40 spin-polarized electrons on Haldane's sphere at 2l = 51 with V₃ repulsion

N = 40 spin-polarized electrons share the 52 orbitals of one Landau level on a sphere, a finite shell with l = 51/2. That is one flux quantum above the value 2l = (5/4) N of the conjugate Laughlin ν = 4/5 state. With n_m the number of pairs of angular momentum 2l − m (m odd), and Haldane's pseudopotentials V_m as coefficients,
H = n₃.
Bound the ground-state energy E.

Bounds are rounded outwards (lower ones down, upper ones up), and the certificate's constant down. Gaps come from the printed numbers.

The 26 numbers n_m ≥ 0 sum to 780. Spread evenly over the pair states they give 57.059, the mean energy of all 2.1×10¹¹ states. The occupations 1011001111111111111111110000111110001111111111111100 of the L_z orbitals give E ≤ 53.350. An unrestricted determinant (0.9 s) gives E ≤ 52.316. Gaps to the best upper bound are given as shares of the 4.743 gained below that mean.

Minimizing ⟨H⟩ over mean n_m, under conditions that every state obeys, bounds E from below. The rank-k density multipole has the square G_k = 40 + 2 Σ R_k(m) n_m ≥ 0, where the 6j symbol in R_k(m) = 52(−1)^m{51/2 51/2 51−m; 51/2 51/2 k} makes it a polynomial in x = (51 − m)(52 − m)/1351.5 − 1: R₁ = x, R₂ = (2703 x² + 2 x − 901)/1800. The twelve holes form h_m = n_m − (7/13) w_m ≥ 0 pairs in a channel of w_m states, so n₁ ≥ 707/13, n₃ ≥ 679/13, n₅ ≥ 651/13 and so on.
The G_k with k ≤ 10 leave the bound at the trivial 0.
Each row gives the bound, and the multipole that its minimum violates most, both from unrounded n_m.
conditions | E ≥ | gap | worst multipole | time
G_k, k ≤ 10 | 0.000 | 1103% | G₁₁ = −320 | 9 ms
G_k, k ≤ 12 | 19.918 | 683% | G₁₃ = −219 | 20 ms
G_k, k ≤ 16 | 33.325 | 400% | G₁₈ = −144 | 50 ms
G_k, k ≤ 20 | 34.342 | 379% | G₂₁ = −159 | 90 ms
G_k, k ≤ 28 | 35.720 | 350% | G₃₀ = −58 | 0.3 s
G_k, k ≤ 51 | 36.451 | 334% | all ≥ 0 | 0.6 s
all G_k, holes | 52.230 | 1.8% | all ≥ 0 | 6 s

A rounded certificate for the full linear program subtracts
h₃
from H, leaving the constant 52.230769 and pair energies ≥ 0.000000. So E ≥ 0 + 52.230769 ≥ 52.230. The best trial state's excess of 0.086 over that sits, by unrounded values, in h₃ (100%).

For cubic O, O†O + OO† has no three-body part, so it constrains the n_m too. Its positivity for O = a†a†a† (T1: 72 blocks up to 9×9, 0.2 s) leaves the bound as it is. Adding O = a†a†a (T2: 76 blocks up to 26×26, 0.9 s) leaves the bound as it is. In all, 52.230 ≤ E ≤ 52.316.

The mean n_m for m ≤ 19 at each optimum, and the structure factor from all the unrounded n_m (uncertified):
m | x | spread evenly | linear program | best trial
1 | 0.89 | 59.41 | 62.08 | 60.38
3 | 0.74 | 57.06 | 52.23 | 52.32
5 | 0.60 | 54.71 | 55.32 | 50.79
7 | 0.47 | 52.35 | 55.94 | 50.42
9 | 0.34 | 50.00 | 48.11 | 50.41
11 | 0.21 | 47.65 | 44.46 | 49.73
13 | 0.10 | 45.29 | 44.17 | 48.57
15 | −0.01 | 42.94 | 45.89 | 46.65
17 | −0.12 | 40.59 | 40.87 | 43.51
19 | −0.22 | 38.24 | 35.00 | 39.86
G_k/40 for k = 1, …, 12, linear program: 0, 0.60, 0, 0.54, 0, 0.60, 0, 0.35, 0, 0, 0, 0.60.
Best trial: 0.01, 0.03, 0.06, 1.00, 0.10, 0.19, 0.14, 0.19, 0.17, 0.18, 0.20, 0.24.

Adding ⟨H⟩ ≤ 52.316 and extremizing each quantity proves that every ground state has 54.38 ≤ ⟨n₁⟩ ≤ 62.73, 0.70 ≤ ⟨G₄⟩ ≤ 48.85 and G₁ ≤ 35.1. As L(L + 1) = 675.75 G₁, its angular momentum is L ≤ 153, out of a possible 240.